Extending a lower bound as orbitals are added: the π electrons of oxazole with its C1–H6 bond stretched to 1.90 Å

Oxazole (C₃H₃NO, SMILES c1cocn1, with its heavy atoms numbered from the left), with its C1–H6 bond stretched from 1.07 to 1.90 Å. Bond lengths in Å: C1–C2 1.36; C4–N 1.29. We keep 6 electrons in 5 localized RHF/6-31G orbitals, and freeze the other 30. Filled in the mean field: 1 = p(O), 2 = π(C4–N), 3 = π(C1–C2). Empty: 4 = π*(C4–N), 5 = π*(C1–C2).

Let a_p and b_p remove an up and a down electron from orbital p, and E_pq = a_p†a_q + b_p†b_q. Then H = Σ h_pq E_pq + ½ Σ (pq|rs) (E_pq E_rs − δ_qr E_ps) is defined by these rounded integrals, with h_pq = h_qp and (pq|rs) = (qp|rs) = (rs|pq). Any others are set to zero. That can drop small repulsion integrals, apart from their mean field, which we add to h. With that and the rounding, this H is only a model of the active space. Energies are in millihartree.
h11 = −2401, h22 = −2060, h33 = −1954, h44 = −1755, h55 = −1667, h12 = −65, h13 = −75, h14 = 72, h15 = −66, h23 = −63, h24 = −9, h25 = 13, h34 = 15, h35 = 32, h45 = 61
(11|11) = 675, (11|22) = 280, (11|33) = 288, (11|44) = 356, (11|55) = 315, (22|22) = 486, (22|33) = 275, (22|44) = 466, (22|55) = 291, (33|33) = 439, (33|44) = 272, (33|55) = 443, (44|44) = 489, (44|55) = 288, (55|55) = 468
(12|12) = 12, (13|13) = 11, (14|14) = 57, (15|15) = 36, (23|23) = 18, (24|24) = 133, (25|25) = 28, (34|34) = 24, (35|35) = 126, (45|45) = 29
(11|12) = 10, (11|13) = 14, (11|14) = −119, (11|15) = 95, (11|23) = −20, (11|24) = 48, (11|34) = −7, (11|35) = −45, (11|45) = −56, (22|13) = −18, (22|14) = 49, (22|15) = 6, (22|23) = 7, (22|24) = −50, (22|25) = −57, (22|34) = −42, (22|35) = 29, (22|45) = 41, (33|12) = −12, (33|13) = 13, (33|14) = −4, (33|15) = −37, (33|23) = 15, (33|24) = −12, (33|25) = 40, (33|34) = 43, (44|12) = 14, (44|13) = −16, (44|14) = 32, (44|15) = 24, (44|23) = −10, (44|25) = −51, (44|34) = −48, (44|35) = 12, (44|45) = 20, (55|12) = −16, (55|13) = 11, (55|14) = −12, (55|15) = −32, (55|23) = 19, (55|24) = −27, (55|25) = 38, (55|34) = 43, (55|35) = 4
(12|13) = −3, (12|14) = 6, (12|15) = 3, (12|23) = −10, (12|24) = 34, (12|34) = −9, (12|35) = −3, (12|45) = −8, (13|14) = −8, (13|15) = −3, (13|23) = −6, (13|25) = 5, (13|34) = 8, (13|35) = −32, (13|45) = −10, (14|15) = −30, (14|24) = −3, (14|25) = −12, (14|34) = −13, (14|35) = 11, (14|45) = 21, (15|23) = −5, (15|24) = 7, (15|25) = −12, (15|34) = −12, (15|45) = −10, (23|24) = −32, (23|25) = 3, (23|34) = 7, (23|35) = 33, (23|45) = 16, (24|25) = 20, (24|34) = −13, (24|35) = −10, (24|45) = −42, (25|34) = 20, (25|45) = −13, (34|35) = −6, (34|45) = −4, (35|45) = 37

We have numbered the empty orbitals roughly in order of falling occupation, from a preliminary diagonalization of the whole active space. We begin with orbitals 1 to 4, dropping every term of H that has another, and then bring back orbital 5. H, E₀, the operators and the sums over orbitals always refer to the orbitals kept so far.

E₀ is the lowest energy of this finite-basis H for 6 electrons with total spin 0. ⟨H⟩ is linear in the moments γ_pq = ⟨E_pq⟩ and Γ(pq|rs) = ⟨E_pq E_rs⟩ − δ_qr γ_ps, the spin-free one- and two-electron reduced density matrices (RDMs). As H is real, we can take the state to be real, with γ_pq = γ_qp and Γ(pq|rs) = Γ(rs|pq) = Γ(qp|sr). Minimizing ⟨H⟩ over all values of the moments that meet a chosen set of necessary conditions is a semidefinite program, and gives a lower bound (the variational 2-RDM method, or bootstrap).

Our operators are the excitations E_pq, the triplet excitations M_pq = √6 b_p†a_q, the singlet pairs S_pq = b_q a_p + b_p a_q, the triplet pairs T_pq = √6 a_q a_p, the hole pairs S† and T†, and c_p = √2 a_p and c†. The square roots only clear fractions. Averaging a state over all directions of its spin leaves γ and Γ unchanged, so we always do so, for trial states too. Then γ and Γ determine the averages of our operators' products. Normal ordering gives
⟨S_pq†S_rs⟩ = Γ(pr|qs) + Γ(ps|qr)
⟨T_pq†T_rs⟩ = Γ(pr|qs) − Γ(ps|qr)
For holes, add 2δ_pq w_rs + 2δ_rs w_pq − δ_ps w_rq − δ_rq w_ps to each Γ(pq|rs), where w = δ − γ.

The N-representability conditions that we impose are:
- Sum rules, two for the number of electrons and one for the total spin: Σ γ_pp = 6, Σ_r Γ(pq|rr) = 5γ_pq and Σ_r Γ(pr|rq) = −γ_pq.
- Box bounds: 0 ≤ γ_pp ≤ 2, 0 ≤ Γ(pp|qq) ≤ 4, and any other γ is within ±1 and Γ within ±2.
- ⟨A†A⟩ ≥ 0 for each single operator A above.
- The square O†O has ⟨O†O⟩ ≥ 0 for every real combination O of the operators in a chosen basis, so that their moment matrix ⟨A†B⟩ is positive semidefinite. It has a block for each type of operator, and the constant 1 counts as type E. Complete blocks give the P (S, T), Q (S†, T†) and G (E, M) conditions. With only two holes, as at the start, Q alone would already be exact.

This H is small enough to diagonalize, so we do that first. To make a trial state, we take the main kets of the exact lowest state, and optimize and round their amplitudes. This trial state, which we don't normalize, gives an upper bound. In its kets, pq creates the singlet pair a_p†b_q† + a_q†b_p†, and pp creates a_p†b_p†.
ψ = 200|11 22 33⟩ − 34|11 33 44⟩ − 8|22 33 44⟩ − 7|11 23 44⟩ − 5|11 22 44⟩ + 3|11 24 33⟩ − 3|13 22 44⟩ − 2|12 33 44⟩
Its energy is U ≈ −7966.665, and its correlation energy, counted from its first ket, is 27. The orbitals hold 2.00, 1.94, 2.00 and 0.07 electrons, each rounded separately. By the gap we mean U minus the lower bound, and by a gain or loss a rise or fall of the lower bound. We also solve with complete blocks beforehand, and use that bound and E₀ to judge our progress and decide when to stop.

We start with an empty basis. The bound is then −11924.

At each step we look for single operators or small groups that would rule out the current minimizer, and shortlist them, mainly by cheap estimates that use ψ. We try each candidate by solving again, and keep the one that raises the bound most per operator. Those that we show or work through are picked afterwards: the winner, and a sample that favours large gains and violations. Choices are made before rounding, and ties or very near ties are broken arbitrarily. Gains, losses and computed bounds follow from the rounded gaps, so a very small gain or loss shows as zero. Moments, matrix entries, weights and other diagnostics are each rounded from unrounded values, so they can disagree in the last digits, or show as zero when small. Numbers are computed in floating point unless they are called proved. Proved bounds are rounded outwards, and the windows between them come from the printed numbers, as do percentages. By the minimizer we mean the optimal moments, taken near their analytic centre if they aren't unique.

The dual solution is a certificate: it writes ⟨H⟩ as the bound plus nonnegative terms, such as weighted squares. A term's slack is its value in ψ, so the slacks add up to the gap and show where the bound, or ψ, falls short. In a tight certificate, an operator's square can therefore have a large weight only if the operator nearly annihilates ψ. A certificate's split into squares isn't unique, so squares that we quote in different places can come from different splits. In tables, O combines the new operators, and perhaps some already in the basis, so that its square has a negative average at the minimizer.

Step 1. The gap is 3957. We try 22 candidates, and show 6.
Terms with most slack, taking at most one from each block: 291(2 − Γ(11|14)) has 582; 154(2 + Γ(33|34)) has 307.
The off-diagonal moments that lower the minimizer's energy most, relative to ψ, are Γ(11|14) = 2 (0.00 in ψ; coefficient −238 in ⟨H⟩, counting every term with this moment), Γ(24|24) = −2 (−0.33 in ψ; coefficient 133 in ⟨H⟩) and Γ(22|24) = 2 (0.03 in ψ; coefficient −100 in ⟨H⟩).
add | O | ⟨O†O⟩ | in ψ | gain
M11, M13, M14 | M11 + M14 − 0.9 M13 | −38 | <0.1 | 715
M11, M14 | M11 + M14 | −17 | <0.1 | 632
M11, M14, M21 | M11 + M14 − 0.9 M21 | −38 | 0.2 | 673
M31, M32, M33 | M32 − M33 + 0.9 M31 | −38 | <0.1 | 120
S11, S14 | S14 − 0.6 S11 | −3.4 | 1.5 | 521
S22†, S24† | S22† − S24† | −5.3 | 0.09 | 165
We keep M11 and M14. Since M14 puts an electron into the nearly full p(O), it nearly annihilates ψ, and its square averages to only 0.011 there. The new certificate has M14 in the square of M14 + 0.89 M11, with weight 56.

Step 2. The gap is 3325. We try 22 candidates, and show 7.
add | O | ⟨O†O⟩ | in ψ | gain
M13 | M11 − M13 | −12 | <0.1 | 83
M31 | M11 − M31 | −12 | <0.1 | 76
M31, M34, M42 | M11 − M34 − 0.9 M31 − 0.7 M42 | −52 | 2.6 | 491
M31, M34, M44 | M31 + M34 + M44 | −36 | <0.1 | 650
M34 | M11 − M34 | −12 | <0.1 | 220
S12†, S14†, S24† | S12† + S14† + 0.9 S24† | −24 | <0.1 | 232
S33†, S34† | S33† + S34† | −8.0 | <0.01 | 364
We keep M34, which moves an electron from π*(C4–N) to π(C1–C2) and flips its spin. Since M34 puts an electron into the nearly full π(C1–C2), it nearly annihilates ψ, and its square averages to only 0.012 there. The new certificate has M34 in the square of M34 + 0.37 M14 − 0.29 M11, with weight 42.

Steps 3 to 13, showing only what we keep:
step | gap | add | O | ⟨O†O⟩ | in ψ | gain
3 | 3105 | M33 | M33 − M34 | −17 | <0.1 | 415
4 | 2690 | M41 | M14 − 0.6 M41 | −5.0 | 1.8 | 213
5 | 2477 | M24 | M24 + M34 | −12 | 0.1 | 207
6 | 2270 | M12 | M11 − M12 | −16 | <0.1 | 427
7 | 1843 | M42 | M24 − M34 − M42 | −18 | 3.7 | 438
8 | 1405 | M32 | M32 − M33 | −15 | <0.1 | 415
9 | 990 | M23, M31, M44 | M12 + M23 + M31 − 0.6 M44 | −46 | 0.2 | 793
10 | 196.5 | M43 | M43 − 0.9 M31 − 0.9 M34 | −18 | 5.6 | 100.2
11 | 96.3 | M21 | M12 − M21 | −11 | 0.3 | 62.6
12 | 33.7 | M13 | M13 − M31 | −12 | <0.1 | 28.2
13 | 5.51 | S11†, S22†, S44† | S11† + S22† + 0.3 S44† | −0.25 | 0.031 | 4.42

With 18 operators added, the gap is 1.087. We stop here to keep the program small. We try removing each operator in turn, but drop none.

The sum-of-squares certificate for the conditions that we chose, rounded to rational numbers and verified in exact arithmetic, proves E₀ ≥ −7967.752.

With the trial state, we have proved −7967.752 ≤ E₀ ≤ −7966.664, a window of 1.088, or 4.0% of ψ's correlation energy. Our earlier diagonalization gave E₀ ≈ −7966.698, so the lower bound is off by 1.054 and the upper by 0.034.

Now bring back orbital 5, π*(C1–C2). That can lower E₀, so the last lower bound need not hold.

As before, we first diagonalize H, solve with complete blocks, and make a trial state:
ψ = 100|11 22 33⟩ − 17|11 22 55⟩ − 17|11 33 44⟩ − 4|11 23 44⟩ − 4|11 25 34⟩ − 4|22 33 44⟩ + 3|11 44 55⟩ + 3|22 33 45⟩ − 2|11 22 44⟩ + 2|11 22 45⟩ − 2|11 33 45⟩ + 2|14 25 33⟩ − 2|22 33 55⟩ + |11 24 33⟩ − |11 25 33⟩ − |11 33 55⟩ − |12 33 55⟩ − |13 22 44⟩ − |13 22 55⟩ − |14 22 35⟩ + |15 22 34⟩
Its energy is U ≈ −7998.693, and its correlation energy, counted from its first ket, is 59. The orbitals hold 1.99, 1.93, 1.93, 0.08 and 0.07 electrons.

With the basis that we have, the bound is −14319.

No operator in the basis acts on the new orbital yet. So for as long as box bounds account for over 30% of the gap, we try whole classes of operators that do, and keep the class that gains most per operator if it closes at least a fifth of the gap. The gap is 6320.
Off the diagonal, the energy is lowered most by Γ(11|15) = −2 (0.00 in ψ; coefficient 190 in ⟨H⟩), Γ(22|25) = 2 (−0.02 in ψ; coefficient −114 in ⟨H⟩), Γ(11|45) = 2 (−0.01 in ψ; coefficient −112 in ⟨H⟩) and Γ(35|35) = −2 (−0.32 in ψ; coefficient 126 in ⟨H⟩).
add | gain
E15, E25, E35, E45 | 191
E15, E25, E35, E45, E51, E52, E53, E54, E55 | 1096
E51, E52, E53, E54 | 171
M15, M25, M35, M45 | 4025
M15, M25, M35, M45, M51, M52, M53, M54, M55 | 5655
M51, M52, M53, M54 | 3568
S15, S25, S35, S45, S55 | 712
S15†, S25†, S35†, S45†, S55† | 1906
T15, T25, T35, T45 | 93
T15†, T25†, T35†, T45† | 136
We keep M15, M25, M35 and M45.

The gap is 2295.
Slack in each block or other part of the certificate, leaving out any that rounds to zero: box bounds 1652, single operators 259, M 277, S† 107.
Terms with most slack: 118(2 + Γ(25|55)) has 236; 126(2 + Γ(35|35)) has 211; the square of S55† with weight 48 has 184.
Off the diagonal, the energy is lowered most by Γ(11|15) = −1.80 (0.00 in ψ; coefficient 190 in ⟨H⟩), Γ(22|25) = 2 (−0.02 in ψ; coefficient −114 in ⟨H⟩) and Γ(35|35) = −2 (−0.32 in ψ; coefficient 126 in ⟨H⟩).
add | gain
E15, E25, E35, E45 | 176
E15, E25, E35, E45, E51, E52, E53, E54, E55 | 1128
E51, E52, E53, E54 | 285
M51, M52, M53, M54 | 910
M51, M52, M53, M54, M55 | 1630
S15, S25, S35, S45, S55 | 471
S15†, S25†, S35†, S45†, S55† | 1245
T15, T25, T35, T45 | 83
T15†, T25†, T35†, T45† | 301
We keep M51, M52, M53, M54 and M55.

If a square averages to −v at the minimizer, forcing it up to zero should raise the bound by about kv²/2, where k is its stiffness. A new operator often gains more than that, since it allows other squares too. One extra solve gives the stiffness of every square: 1/k = gᵀ(∇²Φ)⁻¹g, where g is the gradient of that average with respect to the independent moments, and Φ = −μ Σ log det is the interior-point solver's barrier, summed over the blocks and scalar inequalities, at the central path's point with μ = gap/200. These estimates can be a poor guide, so we leave them out at steps where box bounds account for much of the gap.

Step 1. The gap is 665. We try 22 candidates, and show 9.
Slack by part: single operators 5, M 496, S† 164.
Off the diagonal, the energy is lowered most by Γ(11|45) = 1.42 (−0.01 in ψ; coefficient −112 in ⟨H⟩), Γ(11|14) = 0.57 (0.00 in ψ; coefficient −238 in ⟨H⟩), Γ(11|24) = −1.29 (0.03 in ψ; coefficient 96 in ⟨H⟩) and Γ(11|15) = −0.60 (0.00 in ψ; coefficient 190 in ⟨H⟩).
add | lowest eigenvector of the enlarged matrix | eigenvalue −v | eigenvector's square in ψ | k | kv²/2 | gain
S12† | 0.6 S11† − 0.5 S12† − 0.5 S44† − 0.4 S22† | −0.35 | 0.68 | 170 | 10 | 8
S14† | 0.7 S14† − 0.7 S11† + 0.2 S22† + 0.1 S44† | −1.3 | 0.05 | 450 | 380 | 165
S15† | 0.7 S11† + 0.7 S15† − 0.2 S44† − 0.1 S22† | −1.1 | 0.23 | 260 | 157 | 126
S35† | 0.7 S35† − 0.5 S11† + 0.4 S22† + 0.3 S44† | −0.39 | 0.27 | 170 | 13 | 16
S45† | 0.7 S45† − 0.6 S11† + 0.4 S22† + 0.2 S44† | −1.0 | 0.83 | 190 | 95 | 54
T12, T14, T15 | 0.8 T14 − 0.5 T15 + 0.4 T12 | −2.5 | 1.3 | 41 | 128 | 82
T12†, T14† | 0.8 T14† + 0.6 T12† | −2.3 | 0.01 | 51 | 135 | 80
T13†, T14†, T15† | 0.7 T15† − 0.6 T14† − 0.4 T13† | −3.3 | <0.01 | 71 | 387 | 180
T14†, T15† | 0.7 T14† − 0.7 T15† | −2.6 | <0.01 | 61 | 206 | 115
We keep S14†, which puts a singlet pair into p(O) and π*(C4–N).

Step 2. The gap is 500. We try 22 candidates, and show 7.
Terms with most slack: the square of M52 + 0.72 M34 − 0.68 M51 − 0.58 M55 + … with weight 16 has 157; the square of S22† + 0.97 S44† + 0.69 S11† + 0.08 S14† with weight 55 has 125.
(a) The minimizer has Γ(11|15) = −0.52 (0.00 in ψ; coefficient 190 in ⟨H⟩), Γ(11|11) = 0.84 (1.99 in ψ), γ55 = 1.25 (0.07 in ψ), γ11 = 1.27, γ15 = 0.00, Γ(11|55) = 1.05 and Γ(15|51) = −0.53. For O = S15† + 0.8 S11†,
⟨O†O⟩ = [2 − γ11 − γ55 + Γ(11|55) + Γ(15|51)] + 0.64[4 − 4γ11 + 2Γ(11|11)] + 1.6[2Γ(11|15) − 2γ15] = 0.00 + 0.38 − 1.66 = −1.28, against 0.02 in ψ.
Adding S15† would give the enlarged matrix the lowest eigenvalue −1.0, whose eigenvector's square has stiffness 330, which suggests a gain of 165. It gains 108.
(b) The minimizer has Γ(15|15) = −0.72 (−0.04 in ψ; coefficient 36 in ⟨H⟩), γ33 = 1.26, Γ(13|13) = −0.43, Γ(33|33) = 0.90, Γ(35|35) = −0.74 and Γ(55|55) = 1.18. For O = S11† + S33† + S55†,
⟨O†O⟩ = [4 − 4γ11 + 2Γ(11|11)] + [4 − 4γ33 + 2Γ(33|33)] + [4 − 4γ55 + 2Γ(55|55)] + 4Γ(13|13) + 4Γ(15|15) + 4Γ(35|35) = 0.60 + 0.76 + 1.36 − 1.72 − 2.88 − 2.96 = −4.84, against 2.6 in ψ.
Adding S33† and S55† would give eigenvalue −2.4 and stiffness 210, so we expect 605, except that a gain can't exceed the gap. They gain 178, and separately they gain 73 and 91.
Gains from other candidates: E11, E22 and E54 → 61; S25† → 66; S55† → 91; T13† and T15† → 84; T13†, T15† and T35† → 116.
We keep S15†, which puts a singlet pair into p(O) and π*(C1–C2). The new certificate has S15† in the square of S11† − 0.81 S14† + 0.54 S15† + 0.22 S44† + …, with weight 113, and its cross terms with S15† supply −98 of the coefficient −112 of Γ(11|45) in ⟨H⟩.

Step 3. The gap is 392. We try 22 candidates, and show 7.
Slack by part: single operators 4, M 262, S† 126.
(a) The minimizer has Γ(11|11) = 0.90 (1.99 in ψ) and γ44 = 1.03 (0.08 in ψ). For A = S11†, B = S14†, C = S13† and D = S44†,
⟨A†A⟩ = 4 − 4γ11 + 2Γ(11|11) = 0.50
⟨A†B⟩ = −2γ14 + 2Γ(11|14) = 0.31, ⟨B†B⟩ = 2 − γ11 − γ44 + Γ(11|44) + Γ(14|41) = 0.40
⟨A†C⟩ = −2γ13 + 2Γ(11|13) = 0.22, ⟨B†C⟩ = −γ34 + Γ(11|34) + Γ(13|41) = −0.21, ⟨C†C⟩ = 2 − γ11 − γ33 + Γ(11|33) + Γ(13|31) = 0.48
⟨A†D⟩ = 2Γ(14|14) = −0.32, ⟨B†D⟩ = −2γ14 + 2Γ(14|44) = 0.18, ⟨C†D⟩ = 2Γ(14|34) = 0.15, ⟨D†D⟩ = 4 − 4γ44 + 2Γ(44|44) = 1.21
So O = A − B − 0.8C + 0.4D has ⟨O†O⟩ = −0.40, against 0.49 in ψ.
Adding S13† would give eigenvalue −0.18 and stiffness 220, so we expect 4. It gains 7.
(b) The minimizer has γ55 = 1.18 (0.07 in ψ), Γ(33|33) = 0.73 (1.92 in ψ), Γ(35|35) = −0.78 (−0.32 in ψ; coefficient 126 in ⟨H⟩), γ22 = 1.24, γ33 = 1.22, Γ(22|22) = 1.07, Γ(23|23) = −0.46, Γ(25|25) = −0.42 and Γ(55|55) = 0.96. For O = S33† + 0.8 S55† + 0.6 S22†,
⟨O†O⟩ = [4 − 4γ33 + 2Γ(33|33)] + 0.64[4 − 4γ55 + 2Γ(55|55)] + 0.36[4 − 4γ22 + 2Γ(22|22)] + 3.2Γ(35|35) + 2.4Γ(23|23) + 1.92Γ(25|25) = 0.58 + 0.77 + 0.42 − 2.50 − 1.10 − 0.81 = −2.64, against 1.6 in ψ.
Adding S33† and S55† would give eigenvalue −2.1 and stiffness 160, so we expect 353. They gain 151, and separately they gain 59 and 69.
Gains from other candidates: S25† → 61; S33† → 59; S55† → 69; T12†, T14† and T15† → 114; T13† and T15† → 38.
We keep S33† and S55†. The new certificate has S55† in the square of S33† + 0.75 S55† + 0.71 S22† + 0.53 S11† + …, with weight 42, and its cross terms with S55† supply all of the coefficient 126 of Γ(35|35) in ⟨H⟩.

Step 4. The gap is 241.1. We try 22 candidates, and show 6.
Slack by part: single operators 3, M 135, S† 103.
Off the diagonal, the energy is lowered most by Γ(11|45) = 0.62 (−0.01 in ψ; coefficient −112 in ⟨H⟩), Γ(11|24) = −0.65 (0.03 in ψ; coefficient 96 in ⟨H⟩) and Γ(11|35) = 0.70 (0.00 in ψ; coefficient −90 in ⟨H⟩).
add | eigenvector | −v | in ψ | k | kv²/2 | gain
S23† | 0.6 S23† + 0.5 S11† + 0.3 S33† − 0.3 S14† + … | −0.20 | 0.23 | 190 | 3.8 | 6.2
S24†, S25†, S35† | 0.5 S24† + 0.5 S25† + 0.4 S35† + 0.3 S33† + … | −1.0 | 0.17 | 290 | 145 | 93.3
S25† | 0.6 S25† + 0.5 S33† − 0.4 S22† − 0.4 S44† + … | −0.54 | 0.43 | 180 | 26 | 29.7
S35† | 0.8 S35† + 0.4 S33† + 0.3 S55† − 0.2 S22† + … | −0.13 | 0.38 | 250 | 2.1 | 5.4
T13†, T15†, T34† | 0.6 T15† − 0.6 T13† − 0.4 T34† | −1.8 | 0.05 | 45 | 73 | 55.4
T14†, T15† | 0.8 T14† − 0.6 T15† | −1.2 | <0.01 | 88 | 63 | 47.5
We keep S24†, S25† and S35†.

Step 5. The gap is 147.8. We try 22 candidates, and show 10.
Slack by part: single operators 2, M 103, S† 43.
Terms with most slack: the square of S33† + 0.95 S22† + 0.79 S11† + 0.6 S55† + … with weight 31 has 37; the square of M25 − 0.98 M15 + 0.87 M24 − 0.84 M33 + … with weight 16 has 34.
(a) The minimizer has γ44 = 0.56 (0.08 in ψ). For A = T14† and B = T24†,
⟨A†A⟩ = 6 − 3γ11 − 3γ44 + Γ(11|44) − Γ(14|41) = 0
⟨A†B⟩ = −3γ12 + Γ(12|44) − Γ(14|42) = −0.66, ⟨B†B⟩ = 6 − 3γ22 − 3γ44 + Γ(22|44) − Γ(24|42) = 0
So O = A + B has ⟨O†O⟩ = −1.3, against 0.02 in ψ.
Adding T14† and T24† would give eigenvalue −0.66 and stiffness 56, so we expect 12. They gain 12.2.
(b) The minimizer has Γ(22|33) = 2.57 (3.74 in ψ) and γ55 = 0.55 (0.07 in ψ). For A = S35† and B = S23†,
⟨A†A⟩ = 2 − γ33 − γ55 + Γ(33|55) + Γ(35|53) = 0.01
⟨A†B⟩ = −γ25 + Γ(23|35) + Γ(25|33) = −0.21, ⟨B†B⟩ = 2 − γ22 − γ33 + Γ(22|33) + Γ(23|32) = 0.12
So O = A + 0.8B has ⟨O†O⟩ = −0.25, against 0.016 in ψ.
Adding S23† would give eigenvalue −0.25 and stiffness 320, so we expect 10. It gains 14.3.
(c) The minimizer has Γ(11|11) = 1.57 (1.99 in ψ) and γ44 = 0.56 (0.08 in ψ). For A = S11†, B = S24†, C = S22† and D = S45†,
⟨A†A⟩ = 4 − 4γ11 + 2Γ(11|11) = 0.15
⟨A†B⟩ = 2Γ(12|14) = −0.04, ⟨B†B⟩ = 2 − γ22 − γ44 + Γ(22|44) + Γ(24|42) = 0.04
⟨A†C⟩ = 2Γ(12|12) = 0.04, ⟨B†C⟩ = −2γ24 + 2Γ(22|24) = 0.04, ⟨C†C⟩ = 4 − 4γ22 + 2Γ(22|22) = 0.59
⟨A†D⟩ = 2Γ(14|15) = 0.42, ⟨B†D⟩ = −γ25 + Γ(24|45) + Γ(25|44) = 0.17, ⟨C†D⟩ = 2Γ(24|25) = −0.46, ⟨D†D⟩ = 2 − γ44 − γ55 + Γ(44|55) + Γ(45|54) = 1.34
So O = A + 0.9B − 0.5C − 0.5D has ⟨O†O⟩ = −0.29, against 0.33 in ψ.
Adding S45† would give eigenvalue −0.22 and stiffness 310, so we expect 7.5. It gains 13.0.
Gains from other candidates: E14, E15 and E52 → 4.6; E14, E24 and E53 → 8.5; S12† → 10.1; S13† → 10.6; T14† and T15† → 21.1; T24† and T35† → 3.7; T25† and T35† → 7.3.
We keep S23†, which puts a singlet pair into π(C4–N) and π(C1–C2).

Step 6. The gap is 133.5. We try 22 candidates, and show 9.
Off the diagonal, the energy is lowered most by Γ(25|34) = −1.01 (−0.15 in ψ; coefficient 40 in ⟨H⟩), Γ(22|45) = −0.43 (−0.02 in ψ; coefficient 82 in ⟨H⟩), Γ(35|35) = −0.57 (−0.32 in ψ; coefficient 126 in ⟨H⟩) and Γ(24|24) = −0.52 (−0.32 in ψ; coefficient 133 in ⟨H⟩).
add | eigenvector | −v | in ψ | k | kv²/2 | gain
E14, E24, E53 | 0.6 E24 − 0.6 E14 − 0.5 E53 | −0.40 | 0.38 | 100 | 8.0 | 9.3
E25, E43 | 0.9 E25 + 0.5 E43 | −0.33 | 0.34 | 72 | 3.9 | 4.0
S45† | 0.6 S11† − 0.4 S22† + 0.4 S33† − 0.3 S45† + … | −0.19 | 0.17 | 280 | 5.1 | 10.1
T12†, T23†, T45† | 0.7 T23† + 0.6 T12† − 0.4 T45† | −0.75 | 0.79 | 33 | 9.3 | 9.1
T13†, T15† | 0.8 T15† − 0.6 T13† | −0.33 | 0.012 | 71 | 3.9 | 5.8
T13†, T23†, T45† | 0.7 T23† − 0.5 T13† − 0.4 T45† | −0.79 | 0.79 | 40 | 12 | 11.8
T14†, T15† | 0.7 T14† − 0.7 T15† | −0.47 | 0.004 | 76 | 8.4 | 10.5
T23†, T45† | 0.9 T23† − 0.4 T45† | −0.41 | 0.69 | 33 | 2.8 | 3.3
T25†, T35† | 0.8 T35† + 0.5 T25† | −0.37 | 0.032 | 48 | 3.3 | 5.5
We keep S45†, which puts a singlet pair into π*(C4–N) and π*(C1–C2).

Step 7. The gap is 123.4. We try 22 candidates, and show 6.
add | eigenvector | −v | in ψ | k | kv²/2 | gain
E24, E35, E42, E53 | 0.6 E35 − 0.6 E24 + 0.4 E53 − 0.4 E42 | −0.87 | 0.28 | 40 | 15 | 17.4
E25, E43 | 0.9 E25 + 0.5 E43 | −0.33 | 0.33 | 67 | 3.6 | 4.3
S12† | 0.6 S12† + 0.5 S24† + 0.5 S22† + 0.2 S44† + … | −0.12 | 0.069 | 280 | 2.0 | 4.4
S13† | 0.6 S13† + 0.6 S33† − 0.4 S35† + 0.2 S55† + … | −0.13 | 0.067 | 310 | 2.6 | 5.0
T12†, T13†, T23†, T45† | 0.6 T23† − 0.5 T13† + 0.5 T12† − 0.4 T45† | −1.1 | 0.88 | 54 | 33 | 30.4
T13†, T23†, T45† | 0.7 T23† − 0.5 T13† − 0.4 T45† | −0.83 | 0.80 | 41 | 14 | 13.3
We keep T12†, T13†, T23† and T45†.

Step 8. The gap is 93.0. We try 22 candidates, and show 10.
Terms with most slack: the square of T13† − 0.96 T12† − 0.95 T23† + 0.54 T45† with weight 18 has 21; the square of S33† + 0.82 S22† + 0.58 S11† + 0.45 S55† + … with weight 36 has 17; the square of M24 − 0.77 M33 + 0.73 M54 − 0.54 M11 + … with weight 26 has 13.
Off the diagonal, the energy is lowered most by Γ(35|35) = −0.54 (−0.32 in ψ; coefficient 126 in ⟨H⟩), Γ(25|34) = −0.81 (−0.15 in ψ; coefficient 40 in ⟨H⟩) and Γ(24|24) = −0.47 (−0.32 in ψ; coefficient 133 in ⟨H⟩).
add | eigenvector | −v | in ψ | k | kv²/2 | gain
E13, E15 | 0.8 E13 + 0.6 E15 | −0.086 | 0.0081 | 240 | 0.9 | 1.9
E23, E45 | 0.7 E23 + 0.7 E45 | −0.23 | 0.037 | 50 | 1.3 | 1.7
E24, E35, E53 | 0.7 E24 − 0.6 E35 − 0.4 E53 | −0.22 | 0.16 | 130 | 3.1 | 4.0
S22, S34, S44 | 0.8 S44 − 0.5 S34 + 0.2 S22 | −0.11 | 0.066 | 200 | 1.2 | 1.7
S12† | 0.7 S12† − 0.5 S33† + 0.3 S24† − 0.2 S55† + … | −0.18 | 0.066 | 240 | 3.9 | 7.0
T14† | 0.7 T14† + 0.6 T12† − 0.2 T13† − 0.09 T45† + … | −0.27 | 0.036 | 61 | 2.2 | 4.3
T15† | 0.7 T15† − 0.6 T13† − 0.1 T45† + 0.1 T23† + … | −0.27 | 0.10 | 59 | 2.2 | 4.7
T15†, T25†, T34† | 0.5 T25† + 0.5 T34† − 0.5 T15† + 0.4 T13† + … | −0.67 | 0.10 | 49 | 11 | 15.0
T24† | 0.8 T24† − 0.6 T12† − 0.2 T13† + 0.08 T23† | −0.35 | 0.009 | 53 | 3.2 | 5.3
T25† | 0.7 T23† + 0.6 T25† − 0.4 T12† + 0.2 T13† + … | −0.18 | 0.14 | 64 | 1.0 | 1.3
We keep S12†, which puts a singlet pair into p(O) and π(C4–N). The new certificate has S12† in the square of S24† + 0.78 S12† − 0.65 S11† − 0.57 S22† + …, with weight 38, and its cross terms with S12† supply 60 of the coefficient 98 of Γ(14|22) in ⟨H⟩.

Step 9. The gap is 86.0. We try 22 candidates, and show 10.
Slack by part: single operators 2, M 39, S† 24, T† 21.
add | eigenvector | −v | in ψ | k | kv²/2 | gain
E12, E32, E54 | 0.7 E54 + 0.6 E32 − 0.4 E12 | −0.25 | 0.035 | 59 | 1.8 | 2.8
E24, E35, E53 | 0.7 E24 − 0.7 E35 − 0.4 E53 | −0.19 | 0.14 | 150 | 2.7 | 4.0
E25, E43, E55 | 0.9 E25 + 0.4 E43 + 0.2 E55 | −0.12 | 0.20 | 190 | 1.4 | 1.4
S13† | 0.7 S13† − 0.6 S22† − 0.2 S35† + 0.2 S23† + … | −0.14 | 0.071 | 290 | 2.8 | 4.1
S34† | 0.5 S33† + 0.5 S34† − 0.5 S22† + 0.4 S25† + … | −0.10 | 0.078 | 320 | 1.6 | 3.5
T14† | 0.7 T14† + 0.7 T12† − 0.1 T13† − 0.1 T23† + … | −0.21 | 0.016 | 60 | 1.3 | 3.2
T14†, T25† | 0.7 T14† + 0.5 T12† − 0.4 T25† − 0.3 T23† + … | −0.34 | 0.046 | 66 | 3.8 | 6.9
T14†, T25†, T34† | 0.6 T25† + 0.5 T34† − 0.5 T14† + 0.3 T23† + … | −0.46 | 0.12 | 49 | 5.2 | 10.9
T15† | 0.7 T15† − 0.6 T13† + 0.2 T23† − 0.2 T45† + … | −0.25 | 0.10 | 66 | 2.1 | 4.3
T24† | 0.8 T24† − 0.5 T12† − 0.4 T13† + … | −0.27 | 0.011 | 45 | 1.6 | 3.2
We keep T15†, which puts a triplet pair into p(O) and π*(C1–C2).

Step 10. The gap is 81.7. We try 22 candidates, and show 7.
add | eigenvector | −v | in ψ | k | kv²/2 | gain
E24, E35, E53 | 0.7 E24 − 0.6 E35 − 0.4 E53 | −0.24 | 0.14 | 210 | 6.0 | 7.4
S13† | 0.7 S13† − 0.6 S22† − 0.3 S35† − 0.2 S44† + … | −0.12 | 0.059 | 350 | 2.5 | 3.4
T25, T34 | 0.7 T25 + 0.7 T34 | −0.21 | 0.18 | 29 | 0.6 | 0.9
T14† | 0.7 T14† + 0.6 T12† − 0.3 T15† − 0.07 T23† + … | −0.25 | 0.004 | 61 | 1.9 | 4.6
T14†, T25†, T34† | 0.6 T25† + 0.6 T34† − 0.4 T14† + 0.3 T23† + … | −0.45 | 0.15 | 52 | 5.3 | 13.0
T24† | 0.8 T24† − 0.5 T13† − 0.5 T12† + 0.09 T23† + … | −0.26 | 0.024 | 50 | 1.7 | 3.2
T25†, T34† | 0.7 T34† + 0.6 T25† + 0.3 T23† − 0.2 T15† + … | −0.40 | 0.16 | 45 | 3.6 | 6.0
We keep T14†, which puts a triplet pair into p(O) and π*(C4–N).

Steps 11 to 16, showing only what we keep:
step | gap | add | O | ⟨O†O⟩ | in ψ | gain
11 | 77.1 | E24, E35, E42, E53 | E24 − E35 + 0.5 E42 − 0.5 E53 | −1.4 | 0.34 | 21.0
12 | 56.1 | E14 | E14 + 0.6 E35 + 0.3 E53 | −0.068 | 0.069 | 4.0
13 | 52.1 | S34† | S22† − 0.8 S34† − 0.5 S25† + 0.3 S44† | −0.16 | 0.087 | 4.1
14 | 48.0 | T24† | T24† − 0.7 T12† − 0.6 T13† | −0.22 | 0.015 | 2.8
15 | 45.2 | E15 | E15 + 0.6 E24 + 0.3 E42 | −0.057 | 0.073 | 2.7
16 | 42.5 | E22, E33, E44, E55 | E55 − 0.9 E44 − 0.8 E22 + 0.8 E33 | −0.42 | 0.036 | 13.2

With 37 operators added, the gap is 29.28. We stop here to keep the program small. We try removing each operator in turn, but drop none.

The sum-of-squares certificate for the conditions that we chose, rounded to rational numbers and verified in exact arithmetic, proves E₀ ≥ −8027.97. These are some of its main squares:
weight | operator | slack
57 | M24 + 0.29 M45 + 0.29 M54 + 0.28 M12 + … | 3.2
51 | S14† + 0.89 S22† − 0.42 S15† − 0.37 S25† + … | 1.6
41 | E55 − 0.91 E44 + 0.74 E33 − 0.73 E22 + … | 1.9
37 | E35 − 0.92 E24 + 0.79 E14 − 0.67 E15 + … | 3.4
36 | M35 − 0.37 M54 − 0.31 M45 + 0.22 M34 + … | 2.4
The sum E33 + E55 counts the electrons in π(C1–C2) and π*(C1–C2) together, and that number fluctuates much less than its parts: its variance is 0.012 in ψ, against 0.12 for E55 alone.

With the trial state, we have proved −8027.97 ≤ E₀ ≤ −7998.69, a window of 29.28, or 50% of ψ's correlation energy. Our earlier diagonalization gave E₀ ≈ −7999.92, so the lower bound is off by 28.05 and the upper by 1.23.

Here is a summary, with the gaps that complete blocks would leave, alone and with the T1 and T2 conditions (⟨O†O + OO†⟩ ≥ 0 for every cubic O):
orbitals | operators kept | gap | with P, Q and G | with T1 and T2 too
4 | 18 | 1.087 | 0.034 | 0.034
5 | 55 | 29.28 | 5.17 | 1.239